Proving the ground-state spin of a seven-site cluster with 15 bonds as a site energy varies

The seven sites have one orbital each, and the 15 bonds are 1–2–…–7, 1–4, 1–7, 2–4, 2–5, 2–6, 2–7, 3–6, 4–6 and 4–7. The Hamiltonian is H = −t Σ hᵢⱼ + U Σ nᵢ↑nᵢ↓, where hᵢⱼ = Σσ (c†ᵢσ cⱼσ + h.c.) hops along a bond. Here t = 1 and U = 12, so energies are in units of t.

Let H(λ) be this Hamiltonian with the energy of sites 3 and 5 raised by λ. E(S) is the finite model's lowest energy with six electrons and total spin S. Which spin is lowest at each point of 0.5 ≤ λ ≤ 5?

Lower bounds are rounded down, intervals where the spin is proved are rounded inwards, and those that contain a crossing outwards. Percentages come from the printed intervals.

Values on a grid prove nothing in between, but each E is a minimum of functions linear in λ, and so is concave. It therefore lies above the chord through any two lower bounds, between their points, and below the straight line ⟨H(λ)⟩ of any one trial state, whose slope is that state's occupation of the shifted sites. The lower bounds below come from verified Cholesky factorizations (the numbers of multiplets are 490 for S = 0 and 588 for S = 1; 2.6 s in all), and the lines from the lowest state at each point, rounded upwards.

λ | E(0) ≥ | line above E(0) | E(1) ≥ | line above E(1) | other spins ≥
0.5 | −3.8497 | −4.7371 + 1.775λ | −3.7957 | −4.6537 + 1.7162λ | −3.3761
1.2 | −2.6397 | −4.6535 + 1.6783λ | −2.6290 | −4.5668 + 1.615λ | −2.2172
1.35 | −2.3897 | −4.6233 + 1.6547λ | −2.3885 | −4.5374 + 1.5919λ | −1.9784
1.5 | −2.1433 | −4.5885 + 1.6302λ | −2.1514 | −4.5042 + 1.5686λ | −1.7431
2 | −1.3493 | −4.44 + 1.5455λ | −1.3865 | −4.3693 + 1.4915λ | −0.9831
3 | 0.1133 | −4.0398 + 1.3844λ | 0.0339 | −4.0303 + 1.3548λ | 0.4320
3.5 | 0.7660 | −2.6651 + 0.9804λ | 0.6972 | −3.8525 + 1.3λ | 1.0949
3.72 | 0.9807 | −2.6331 + 0.9715λ | 0.9808 | −3.7761 + 1.2788λ | 1.3786
4 | 1.2511 | −2.5902 + 0.9604λ | 1.3354 | −3.6816 + 1.2543λ | 1.7336
5 | 2.1913 | −2.4053 + 0.9194λ | 2.2962 | −2.3232 + 0.9239λ | 2.7990

The lines above E(0) from λ = 4 and 5 meet at λ ≈ 4.5098, at a height of 1.7410. The nearest rival chord, under E(1), is at 1.8252 there and clears both ends too, so S = 0 on that whole interval. Between λ = 4 and 3.72, the chord under E(1) minus the line −2.5902 + 0.9604λ above E(0) goes from 0.0840 to −0.001688, which gives S = 0 from 4 down to 3.726. Between λ = 3.5 and 3.72, the chord under E(0) minus the line −3.8525 + 1.3λ above E(1) goes from 0.0685 to −0.0028, which gives S = 1 from 3.5 up to 3.711. The points were chosen one at a time, each near the middle of a long stretch that was still open. Using every interval's chords and the lines from its two ends, they decide this much:

point added | proved | share of the range left open
0.5 and 5 | S = 0 on (0.5, 0.62) and (4.76, 5) | 92%
2 | S = 0 on (0.5, 0.81) and (4.67, 5); S = 1 on (1.79, 2.11) | 79%
4 | S = 0 on (0.5, 0.81) and (3.8, 5); S = 1 on (1.79, 2.19) | 58%
3 | S = 0 on (0.5, 0.81) and (3.76, 5); S = 1 on (1.79, 3.36) | 31%
1.5 | S = 0 on (0.5, 0.91) and (3.76, 5); S = 1 on (1.45, 3.36) | 21%
1.2 | S = 0 on (0.5, 1.32) and (3.76, 5); S = 1 on (1.41, 3.36) | 11%
3.5 | S = 0 on (0.5, 1.32) and (3.74, 5); S = 1 on (1.41, 3.7) | 2.9%
1.35 | S = 0 on (0.5, 1.362) and (3.734, 5); S = 1 on (1.377, 3.707) | 0.93%
3.72 | S = 0 on (0.5, 1.362) and (3.721, 5); S = 1 on (1.377, 3.718) | 0.40%

The singlet and the triplet cross somewhere in 1.362 ≤ λ ≤ 1.377. At λ = 1.35 their lines' slopes are 1.6547 and 1.5919, so raising λ favours the triplet. The triplet and the singlet cross somewhere in 3.718 ≤ λ ≤ 3.721. At λ = 3.72 their lines' slopes are 1.2788 and 0.9715, so raising λ favours the singlet.